A waveguide of width 3 with two bulges

x | 0 | 4 | 7 | 13 | 14 | 17 | 23 | 24 | 27 | 33
ceiling | 3 | 5 | 3 | 1 | 0 | −1 | −3 | −1 | −6 | −5
floor | 0 | 1 | 0 | 0 | −2 | −4 | −4 | −5 | −7 | −8

Two hard walls run straight between these heights, and level beyond them. Bound the eigenvalues λₙ of −∇² below the continuum.

Bounds are rounded outwards (lower ones down, upper ones up). Gaps and percentages come from the printed numbers.

The continuum's edge is π²/9 = 1.096623. A cross-section of width w costs at least V = π²/w², so the lowest level of −f″ + Vf is a lower bound. Trial states f(x) times the local transverse ground state instead see W = V + (π²(a² + ab + b²)/3 + (a − b)²/4)/w², where a and b are the floor's and ceiling's slopes. So every level of −f″ + Wf is an upper bound (Born–Huang).

x | w | a, b | Ww²
0 to 4 | 3 to 4 | 1/4, 1/2 | 55π²/48 + 1/64 = 11.32
4 to 7 | 4 to 3 | −1/3, −2/3 | 34π²/27 + 1/36 = 12.46
7 to 13 | 3 to 1 | 0, −1/3 | 28π²/27 + 1/36 = 10.26
13 to 14 | 1 to 2 | −2, −1 | 10π²/3 + 1/4 = 33.15
14 to 17 | 2 to 3 | −2/3, −1/3 | 34π²/27 + 1/36 = 12.46
17 to 23 | 3 to 1 | 0, −1/3 | 28π²/27 + 1/36 = 10.26
23 to 24 | 1 to 4 | −1, 2 | 2π² + 9/4 = 21.99
24 to 27 | 4 to 1 | −2/3, −5/3 | 22π²/9 + 1/4 = 24.38
27 to 33 | 1 to 3 | −1/6, 1/6 | 109π²/108 + 1/36 = 9.989

At the energy edge − κ², the solution that decays on the left starts with f′/f = κ. By Sturm, a level lies lower exactly if f has a node or ends with f′/f < −κ. In unit steps, integrate with each step's least V at κ = 0.55, and with its largest W at κ = 0.17. The integration carries unrounded values.

to x | w there | least V | f′/f | largest W | f′/f
1 | 13/4 | 0.934 | 0.448 | 1.258 | 0.301
2 | 7/2 | 0.806 | 0.318 | 1.072 | 0.235
3 | 15/4 | 0.702 | 0.168 | 0.924 | 0.068
4 | 4 | 0.617 | −0.018 | 0.805 | −0.205
5 | 11/3 | 0.617 | −0.210 | 0.926 | −0.450
6 | 10/3 | 0.734 | −0.346 | 1.121 | −0.714
7 | 3 | 0.888 | −0.383 | 1.384 | −1.212
8 | 8/3 | 1.097 | −0.165 | 1.443 | node
9 | 7/3 | 1.388 | 0.388 | 1.885 | –
10 | 2 | 1.813 | 0.897 | 2.566 | –
11 | 5/3 | 2.467 | 1.259 | 3.695 | –
12 | 4/3 | 3.553 | 1.645 | 5.773 | –
13 | 1 | 5.552 | 2.173 | 10.263 | –
14 | 2 | 2.467 | 1.344 | 33.149 | –
15 | 7/3 | 1.813 | 1.048 | 3.114 | –
16 | 8/3 | 1.388 | 0.823 | 2.288 | –
17 | 3 | 1.097 | 0.628 | 1.752 | –
18 | 8/3 | 1.097 | 0.575 | 1.443 | –
19 | 7/3 | 1.388 | 0.724 | 1.885 | –
20 | 2 | 1.813 | 0.966 | 2.566 | –
21 | 5/3 | 2.467 | 1.266 | 3.695 | –
22 | 4/3 | 3.553 | 1.645 | 5.773 | –
23 | 1 | 5.552 | 2.173 | 10.263 | –
24 | 4 | 0.617 | 0.599 | 21.989 | –
25 | 3 | 0.617 | 0.251 | 2.708 | –
26 | 2 | 1.097 | 0.428 | 6.094 | –
27 | 1 | 2.467 | 1.199 | 24.376 | –
28 | 4/3 | 5.552 | 2.165 | 9.989 | –
29 | 5/3 | 3.553 | 1.677 | 5.619 | –
30 | 2 | 2.467 | 1.319 | 3.596 | –
31 | 7/3 | 1.813 | 1.046 | 2.497 | –
32 | 8/3 | 1.388 | 0.822 | 1.835 | –
33 | 3 | 1.097 | 0.628 | 1.405 | –

The first ends above −0.55 with no node, so no level is below 0.7941. The second has a node, so λ₁ ≤ 1.068. These and finer steps give these levels, where with V only the first is a bound:

step | levels with V | with W
1 | 0.8042 | 1.0637
1/4 | 0.8422 | 1.0086
1/32 | 0.8547 | 0.9938

Cutting off a lead 1.5 widths down with a Robin wall of coefficient κ leaves a tail that costs at least its threshold minus κ². So λₙ is at least the smaller of that and the cut region's n-th level, which finite elements bound by Lehmann–Goerisch. The same functions, with tails that decay at the rate κ, give upper bounds. Binding is the edge minus the upper bound.

n | κ | lower | upper | binding/edge | gap/binding
1 | 0.3791 | 0.952816 | 0.952819 | 13.1% | 0.0021%

Neumann cuts at x = 0 and 33 leave level 2 at or above 1.287, so exactly one level lies below the edge. Of the binding energy of λ₁, in steps of 1/32, V gives 168%, and W gives 72%.